Is Seidl's plan optimal for four electrons with a softened Coulomb repulsion?

On a continuous line, the unit cells from x = 0 to 9 have constant densities ρ = A 0.25, B 0.3, C 0.45, D 0.6, E 0.85, F 0.6, G 0.4, H 0.3, J 0.25. Pairs at distance d repel with w = 1/√(d² + 16). V is the least mean repulsion of any plan, a joint distribution of the 4 positions with density ρ.

Bounds on V are rounded outwards (lower ones down, upper ones up), and percentages come from the printed numbers. Numbers after “at least” are rounded down, and those after “within” up, as is the constant κ.

With ∫xρ = 17.9 and ∫x²ρ ≈ 98.43, the mean d² of a pair is at most (2/3)(98.43 − 320.41/4) ≈ 12.2, which would need a fixed centre of mass. As w is falling and convex in d², V ≥ 1.129.

The running totals of ρ are 0.25, 0.55, 1, 1.6, 2.45, 3.05, 3.45, 3.75, 4. Seidl's plan puts particles where they reach t, t + 1, t + 2 and t + 3, for t uniform in (0, 1), moving linearly through
t | positions | repulsion, at the unrounded positions
0 | 0, 3, 4.47, 5.92 | 1.178
0.05 | 0.2, 3.08, 4.53, 6 | 1.186
0.25 | 1, 3.42, 4.76, 6.5 | 1.207
0.45 | 1.67, 3.75, 5, 7 | 1.220
0.55 | 2, 3.92, 5.17, 7.33 | 1.220
0.6 | 2.11, 4, 5.25, 7.5 | 1.216
0.75 | 2.44, 4.18, 5.5, 8 | 1.204
1 | 3, 4.47, 5.92, 9 | 1.174
Integrating over t gives V ≤ 1.202897. The plan would be optimal if w were convex in d, but w is concave below d ≈ 2.83. The tangent at d = 5.09 stays under w down to 0, and using it on that stretch makes w convex and gives V ≥ 1.161444. The two differ because neighbours come within 1.25.

A plan on cell centres becomes a continuous one, with the same distances, when all particles slide together across their cells. This one gives V ≤ 1.2004:
probability | cells | d | repulsion, rounded
0.05 | ADFF | 3, 5, 5, 2, 2, 0 | 0.2000 + 0.1562 + 0.1562 + 0.2236 + 0.2236 + 0.2500 = 1.2096
0.15 | ADFG | 3, 5, 6, 2, 3, 1 | 0.2000 + 0.1562 + 0.1387 + 0.2236 + 0.2000 + 0.2425 = 1.1610
0.05 | AEEG | 4, 4, 6, 0, 2, 2 | 0.1768 + 0.1768 + 0.1387 + 0.2500 + 0.2236 + 0.2236 = 1.1895
0.2 | BDFG | 2, 4, 5, 2, 3, 1 | 0.2236 + 0.1768 + 0.1562 + 0.2236 + 0.2000 + 0.2425 = 1.2227
0.1 | BEEH | 3, 3, 6, 0, 3, 3 | 0.2000 + 0.2000 + 0.1387 + 0.2500 + 0.2000 + 0.2000 = 1.1887
0.05 | CDEH | 1, 2, 5, 1, 4, 3 | 0.2425 + 0.2236 + 0.1562 + 0.2425 + 0.1768 + 0.2000 = 1.2416
0.15 | CDFH | 1, 3, 5, 2, 4, 2 | 0.2425 + 0.2000 + 0.1562 + 0.2236 + 0.1768 + 0.2236 = 1.2227
0.25 | CEEJ | 2, 2, 6, 0, 4, 4 | 0.2236 + 0.2236 + 0.1387 + 0.2500 + 0.1768 + 0.1768 = 1.1895

For a lower bound, take any plan and round each coordinate up or down at random, independently and without bias, to a mesh of spacing h. That adds a variance of h²/6 on average, so if w″ ≤ κ the repulsion rises by at most κh²/6 for each pair, or κh² in all. Here w″ peaks at d² = 24, and κ = 0.00317 suffices. Whatever the plan, each cell's weight goes equally to its ends, giving node occupations m. So for any potential u on the nodes, the rounded plan costs at least the mesh bound, Σmu + min(repulsion − Σu), minimized over all their configurations. For h = 1, with an optimal u rounded:
x = 0, 1, 2, 3, 4, 5, 6, 7, 8, 9: m = 0.125, 0.275, 0.375, 0.525, 0.725, 0.725, 0.5, 0.35, 0.275, 0.125; u = 0.011, 0.0695, 0.1319, 0.1858, 0.2118, 0.2073, 0.1781, 0.1209, 0.0585, 0
Rounded down, Σmu is 0.61879 and the minimum is 0.57206, with particles at 1, 4, 6 and 6.

Finer meshes, with upper bounds from sliding plans across cells of side h (the best of which stands for V in gap/V), give
h | nodes | mesh bound | κh², rounded up | V ≥ | V ≤ | gap/V | time
1 | 10 | 1.1908 | 0.0032 | 1.1876 | 1.2004 | 1.1% | 0.01 s
1/2 | 19 | 1.19499 | 0.00080 | 1.19419 | 1.19718 | 0.25% | 0.01 s
1/4 | 37 | 1.19591 | 0.00020 | 1.19571 | 1.19649 | 0.065% | 0.07 s
1/8 | 73 | 1.196158 | 0.000050 | 1.196108 | 1.196303 | 0.016% | 0.7 s
1/16 | 145 | 1.196220 | 0.000013 | 1.196207 | 1.196256 | 0.0041% | 6 s

In the finest mesh plan, particles can coincide, and the centre of mass has variance 0.13, against 0.42 in Seidl's. A particle's mean distance to its nearest neighbour, by its cell, is (uncertified)
cell | A | B | C | D | E | F | G | H | J
Seidl's plan | 2.71 | 2.17 | 1.70 | 1.33 | 1.35 | 1.33 | 1.74 | 2.25 | 2.79
mesh plan | 3.30 | 2.78 | 0.94 | 1.05 | 0.50 | 0.99 | 1.07 | 2.80 | 3.41

The best of these bounds are 1.196207 ≤ V ≤ 1.196256, so Seidl's plan is too high by at least 0.55%. Changing the range in w = 1/√(d² + s), and taking the better of the mesh h = 1/8 and the bounds from Seidl's plan:
s | V ≥ | V ≤ | Seidl's plan | which is
1 | 2.215967 | 2.215985 | 2.215985 | within 0.00082%, but not proved optimal
6.25 | 1.59716 | 1.59764 | 1.59994 | too high by at least 0.14%
42.25 | 0.82662 | 0.82670 | 0.83112 | too high by at least 0.53%
144 | 0.48111 | 0.48114 | 0.48250 | too high by at least 0.28%